Temple and Schur bounds for Cu₆ as a fan of 4 triangles

All 6 sites are Cu²⁺ (s = 1/2). H = Σ J Sᵢ·Sⱼ over 9 bonds (model values, cm⁻¹):
J = 20 on 1–6, 3–6, 4–6, 5–6
J = 18 on 2–6
J = −10 on 1–2, 2–3, 3–4, 4–5
Bound E(S), the lowest energy of total spin S, and find the ground state's spin.

Bounds are rounded outwards (lower ones down, upper ones up), and the squared elements w and the terms of Schur's sum are rounded up. Errors and differences come from the printed numbers.

With S(…) summing spins, H is H₀ = −10 S(1,3)·S₂ − 10 S₄·S₅ + 20 S(1…5)·S₆ plus V = −2 S₂·S₆ − 10 S₃·S₄. If S(1,3), S(1,2,3), S(4,5) and S(1…5) have spins a, b, c and d, H₀ has Kambe's levels ε = 5 a(a+1) − 5 b(b+1) − 5 c(c+1) − 10 d(d+1) + 10 S(S+1) + 3.75. Piece by piece,
  −2 S₂·S₆ ≥ −2×(1/2)×(1/2) = −0.5
  −10 S₃·S₄ ≥ −10×(1/2)×(1/2) = −2.5
So V ≥ −0.5 − 2.5 = −3.

By Weyl, a sector's nth level is at least its nth ε − 3; ρ is this bound for n = 2. Its first Kambe state has ⟨H⟩ = η ≥ E, where each bond of V adds J × projection factors × the dot product of the groups it joins. V's squared elements w to other states follow from 6j symbols, and only nonzero ones are listed. Temple gives E ≥ η − Σw/(ρ − η) if η < ρ. The Schur complement gives E ≥ L if L < ρ and Σ w/(ε − 3 − L) ≤ η − L.

S = 2, 5 multiplets: (a, b, c, d) = (1, 3/2, 1, 5/2) at ε = −42.5, (1, 3/2, 1, 3/2) at 7.5, (0, 1/2, 1, 3/2) at 12.5, (1, 3/2, 0, 3/2) at 17.5, …
  η = −42.5 − 2×(1/5)×(−7/4) − 10×(1/3)×(1/2)×(3/2) = −44.3, and ρ = 4.5.
  To (1, 3/2, 1, 3/2) at 7.5: w = 2²×1/25 = 0.16
  To (1, 1/2, 1, 3/2) at 22.5: w = 2²×1/5 = 0.8
  Temple: E ≥ −44.3 − 0.96/48.8 ≥ −44.3197.
  Schur: L = −44.31582 works, as 0.16/48.81582 + 0.8/63.81582 ≤ 0.003278 + 0.012537 = 0.015815 ≤ 0.01582.

S = 1, 9 multiplets: (a, b, c, d) = (1, 3/2, 1, 3/2) at ε = −32.5, (0, 1/2, 1, 3/2) at −27.5, (1, 3/2, 0, 3/2) at −22.5, (1, 1/2, 1, 3/2) at −17.5, …
  η = −32.5 − 2×(11/45)×(−5/4) − 10×(1/3)×(1/2)×(−1) = −272/9, between −30.222223 and −30.222222, and ρ = −30.5.
  To (0, 1/2, 1, 3/2) at −27.5: w = 10²×5/48 < 10.417
  To (1, 3/2, 0, 3/2) at −22.5: w = 10²×5/48 < 10.417
  To (1, 1/2, 1, 3/2) at −17.5: w = (−4×2 − 3×10)²×5/1296 < 5.571
  To (1, 3/2, 1, 1/2) at −2.5: w = 2²×5/81 < 0.24692
  To (1, 1/2, 1, 1/2) at 12.5: w = 2²×10/81 < 0.49383
  Temple fails, as η ≥ ρ.
  Schur: L = −34.4459 works, as 10.417/3.9459 + 10.417/8.9459 + 5.571/13.9459 + 0.24692/28.9459 + 0.49383/43.9459 ≤ 2.639956 + 1.164445 + 0.399473 + 0.008531 + 0.011238 = 4.223643 ≤ 4.223677.

Diagonalization certifies −44.31560 ≤ E(2) ≤ −44.31559. Errors from that upper end, relative to η − E ≈ −44.3 + 44.31559 = 0.01559, with Schur and Ritz keeping the lowest Kambe states exactly:
  Weyl: ≥ −45.5 (7597%)
  Temple: ≥ −44.3197 (26%)
  1 state: ≥ −44.31582 (1.5%), ≤ −44.3 (100%)
  2 states: ≥ −44.31592 (2.1%), ≤ −44.3030 (81%)
  3 states: ≥ −44.31591 (2.1%), ≤ −44.3030 (81%)
  4 states: ≥ −44.31590 (2.0%), ≤ −44.3030 (81%)
Schur's bound holds at every size, but need not rise with it.

For other spins Weyl gives E(0) ≥ −25.5 from (1, 3/2, 1, 1/2), E(3) ≥ 14.5 from (1, 3/2, 1, 5/2). So S = 2 is lowest, by between −34.4459 + 44.31559 = 9.86969 and −30.222222 + 44.3156 = 14.093378 cm⁻¹.